Gap at charge neutrality of a Dirac cone in a rectangular superlattice with plane group pm

In the infinite plane, H = σ·p + U + mσz with p = −i∇ and

U = 0.5 C₂
m = 0.2 + 0.4 C₁ − 0.4 C₃
C₁ = cos x
C₂ = cos y
C₃ = cos x sin y

The coordinates are the phases of the reciprocal basis vectors b₁ and b₂, the second anticlockwise of the first, and energies are in units of ħ|b₁| times the cone's velocity. Reciprocal vectors G = (h, j) have integer entries, and |G|² = h² + 2j². Number the bands in order as …, −1, 1, …, continuing from the bare cones. Bound Δ = min E₁(k) − max E₋₁(k). Γ is the point k = 0.

Bounds, including those on ‖W‖ and |k| below, are rounded outwards (lower ones down, upper ones up). Percentages and bounds on Δ come from the printed numbers.

Subdivision bounds the two entries of W = U + mσz: −0.85 ≤ 0.2 + 0.4 C₁ + 0.5 C₂ − 0.4 C₃ ≤ 1.25 and −1.25 ≤ −0.2 − 0.4 C₁ + 0.5 C₂ + 0.4 C₃ ≤ 0.85. So ‖W‖ ≤ 1.25.

H has no lowest level, so a truncated matrix A gives no bound by itself. In the window |E| < 0.75, and for |k| ≤ 0.867, an omitted wave keeps a margin d = |G| − 0.867 − 1.25 − 0.75. If every d is positive, the omitted block of H − E has an inverse between ±1/d, even while W is being switched on. So by the Schur complement, with N states kept, bands −1 and 1 lie between levels N/2 and N/2 + 1 of A − R and the same levels of A + R, where R = Σ W|p⟩⟨p|W/d over the omitted states. A bound counts only if it falls inside the window. Where a coarse search puts the edges:

states | least d | E₋₁ at (0, 0), in A | certified | E₁ at (0, 0), in A | certified
22 | (√6 − 0.867) − 2 ≈ −0.42 | −0.1492 | no bound | 0.1492 | no bound
46 | (√11 − 0.867) − 2 ≈ 0.45 | −0.14897 | [−0.14936, −0.14858] | 0.14897 | [0.14858, 0.14936]
94 | (√22 − 0.867) − 2 ≈ 1.82 | −0.14895 | [−0.14896, −0.14894] | 0.14895 | [0.14894, 0.14896]

In A, E₋₁ is too low with 22 or 46 states, and E₁ is too high with 22 or 46 states. The lattice's symmetries, with the spin turned to match and time reversed for each reflection, leave 1/2 of the zone, a quadrilateral with corners X = (1/2, 0), X′ = (−1/2, 0), S = (1/2, 1/2) and S′ = (−1/2, 1/2).

k | bare cones | E₋₁ | E₁
(0, 0) | 0, 0 | [−0.149, −0.148] | [0.148, 0.149]
X | −0.50, 0.50 | [−0.317, −0.316] | [0.316, 0.317]
(0, 1/2) | −0.71, 0.71 | [−0.650, −0.649] | [0.649, 0.650]
S | −0.87, 0.87 | [−0.648, −0.647] | [0.647, 0.648]

A is affine in k. On a triangle, the top Ritz value of A + R in the centre's states up to band −1 is convex, and so greatest at a corner. Six triangles give E₋₁ ≤ −0.094, as the worst cell keeps the better bound that the same test gave on a larger cell, from which it was cut:

corners | top Ritz value there | bound kept from a larger cell
(0, 0), X′, (0, 1/4) | −0.094, −0.235, −0.268 | –
(0, 1/4), X′, S′ | −0.297, −0.195, −0.607 | –
(1/4, 1/8), (0, 0), (0, 1/8) | −0.261, −0.110, −0.210 | –
(1/4, 1/8), (0, 1/8), (0, 1/4) | −0.253, −0.219, −0.358 | –
X, (0, 0), (1/4, 1/8) | −0.290, −0.082, −0.266 | −0.094 on X, (0, 0), (0, 1/4)
X, S, S′ | −0.099, −0.583, −0.425 | –

For E₁, add to A − R a large multiple of the projector on the centre's states up to band −1. By its rank, the least eigenvalue is still at most the level that bounds E₁. That is concave, and so least at a corner. Six triangles give E₁ ≥ 0.093, as the worst cell keeps the better bound that the same test gave on a larger cell, from which it was cut:

corners | least eigenvalue there | bound kept from a larger cell
(0, 0), X′, (0, 1/4) | 0.093, 0.235, 0.267 | –
(0, 1/4), X′, S′ | 0.297, 0.195, 0.606 | –
(1/4, 1/8), (0, 0), (0, 1/8) | 0.261, 0.110, 0.210 | –
(1/4, 1/8), (0, 1/8), (0, 1/4) | 0.252, 0.219, 0.358 | –
X, (0, 0), (1/4, 1/8) | 0.289, 0.081, 0.266 | 0.093 on X, (0, 0), (0, 1/4)
X, S, S′ | 0.097, 0.582, 0.422 | –

Conversely, E₋₁ ≥ −0.1489518 at Γ and E₁ ≤ 0.1489518 there too, so Δ ≤ 0.2979036. The slack is the distance to that, as a share of its size. Now bisect the worst cell repeatedly, each half keeping its parent's bound if that is better.

triangles | max E₋₁ ≤ | min E₁ ≥ | Δ ≥ | slack | time
6 + 6 | −0.094 | 0.093 | 0.187 | 37% | 0.3 s
24 + 24 | −0.140 | 0.140 | 0.280 | 6.0% | 1.4 s
100 + 100 | −0.1489493 | 0.1489493 | 0.2978986 | 0.0017% | 6.4 s

So 0.2978986 ≤ Δ ≤ 0.2979036. Discarding the cells whose bounds rule them out puts the maximum within 0.0024 of Γ and the minimum within 0.0024 of Γ, up to symmetry.